The best shape of cluster for the ionic Hubbard model on the honeycomb lattice at n = 3/4

Spin-½ electrons move on an infinite two-dimensional lattice with sites A and B in each cell. Each cell's bonds, with the far end's cell offset in brackets, are A–B, B–A(1,0), B–A(0,1). Each site has three bonds.

  H = −Σ_bonds t T_ij + Σ_sites [U d_i + ε n_i],

with T_ij = Σ_σ (c†_iσ c_jσ + h.c.), n_i = n_i↑ + n_i↓ and d_i = n_i↑ n_i↓. Here t = 1 and U = 4; ε = 3 on A; ε = −3 on B. There are n = 3/4 electrons per site, or 3/2 per cell, and e is the ground-state energy per site.

Which of these clusters of four sites gives the highest lower bound on e? Sites are named by position, so B10 is site B of cell (1,0).
  (a) A01 B01 B10 A11
  (b) A00 B00 A01 A10
  (c) B01 B10 A11 B11

Bounds are rounded outwards (lower ones down, upper ones up). Gaps come from the printed numbers.

Averaging a ground state over the lattice's symmetries keeps its energy and gives equivalent terms equal means. So if a cluster operator h has the same total coefficient, for each type of term, as one cell of H − μ Σ n_i, then 2e − 1.5μ = ⟨h⟩, which is at least the lowest level λ of h over all sectors of particle number and Sᶻ. Each bound has its own best μ, and a cluster's means refer to a mixture of the lowest states of h with the right density. A cell has three bonds, so with the sites numbered as listed, equal weights are:
cluster | bonds | shape | weight of a bond | of a site (A, B)
(a) | 12 24 34 | path | 1 | 1/2, 1/2
(b) | 12 23 24 | star | 1 | 1/3, 1
(c) | 13 23 34 | star | 1 | 1, 1/3

Upper bounds come from trial states. Uncorrelated sites, filled at random so as to minimize just the on-site terms, have energy −1.25. A Hartree–Fock state (local spins up to 0.27, a net spin of 0.12 per site) gives e ≤ −1.8592. Separate strips holding 11/12 of the bonds, in matrix-product states of bond dimension 120, give e ≤ −1.8343. A gap is the distance from a lower bound to −1.8592, relative to the energy −1.25 + 1.8592 = 0.6092 gained over the uncorrelated sites.

Each bound is at its best μ. N lists the particle numbers in one optimal mixture, with uncertified probabilities.
cluster | equal weights | optimized weights | gap | N | seconds
(a) | −2.3450 | −2.2233 | 60% | 2 (0.01), 3 (0.98), 4 (0.01) | 0.1
(b) | −2.4375 | −2.4375 | 95% | 2 | <0.1
(c) | −2.0729 | −2.0729 | 35% | 4 (0.996), others (0.004) | <0.1

Cluster (c) is best either way. Reweighting helps (a) most, by 0.1217.

The weights of (a), at μ = −0.8, round to
  h = −0.21 T_12 − 1.45 T_24 − 1.34 T_34 − 0.42 d_1 + 4.42 d_4 + 2.56 d_2 + 1.44 d_3 + 0.25 n_1 + 3.55 n_4 − 1.49 n_2 − 0.71 n_3.
With 0, 1, 2, … electrons the lowest levels are about 0.00, −2.01, −3.248, −3.247, −3.249, −3.08, −2.28, 2.71, 11.20. The proved minimum gives e ≥ [−3.2494 − 0.8 × 1.5]/2 = −2.2247. A separate certificate, not shown, has less rounded coefficients, and its own minimum over all particle numbers gives −2.2233.

For (c) the weights, at μ = −0.725, round to
  h = −3(T_13 + T_23 + T_34)/3 + 4 d_3 + 4(d_1 + d_2 + d_4)/3 + 3.725 n_3 − 2.275(n_1 + n_2 + n_4)/3.
The levels are about 0.00, −1.35, −2.48, −3.058, −3.058, −2.53, −2.01, 2.78, 10.90. The proved minimum gives e ≥ [−3.0583 − 0.725 × 1.5]/2 = −2.0729.

The gap 0.2137 of (c) splits among the terms of H by the difference of their uncertified means:
term | coefficient per site | mean in the bound | in the best trial state | part of the gap
T_ij | −1.5 | 0.755 | 0.618 | 0.206
d_i on A | 2 | 0.008 | 0.010 | 0.004
d_i on B | 2 | 0.269 | 0.351 | 0.164
n_i on A | 1.5 | 0.252 | 0.199 | −0.080
n_i on B | −1.5 | 1.248 | 1.301 | −0.080

Two shapes can share H, each adding its own λ. Pairing (c) with (a) or (b) gains nothing at this precision.

Result: −2.0729 ≤ e ≤ −1.8592, a gap of 35%. The lower bound comes from cluster (c), as worked above.

With U tripled, the optimized bounds become (a) −1.5409, (b) −1.4599 and (c) −1.4388, so the lead is unchanged.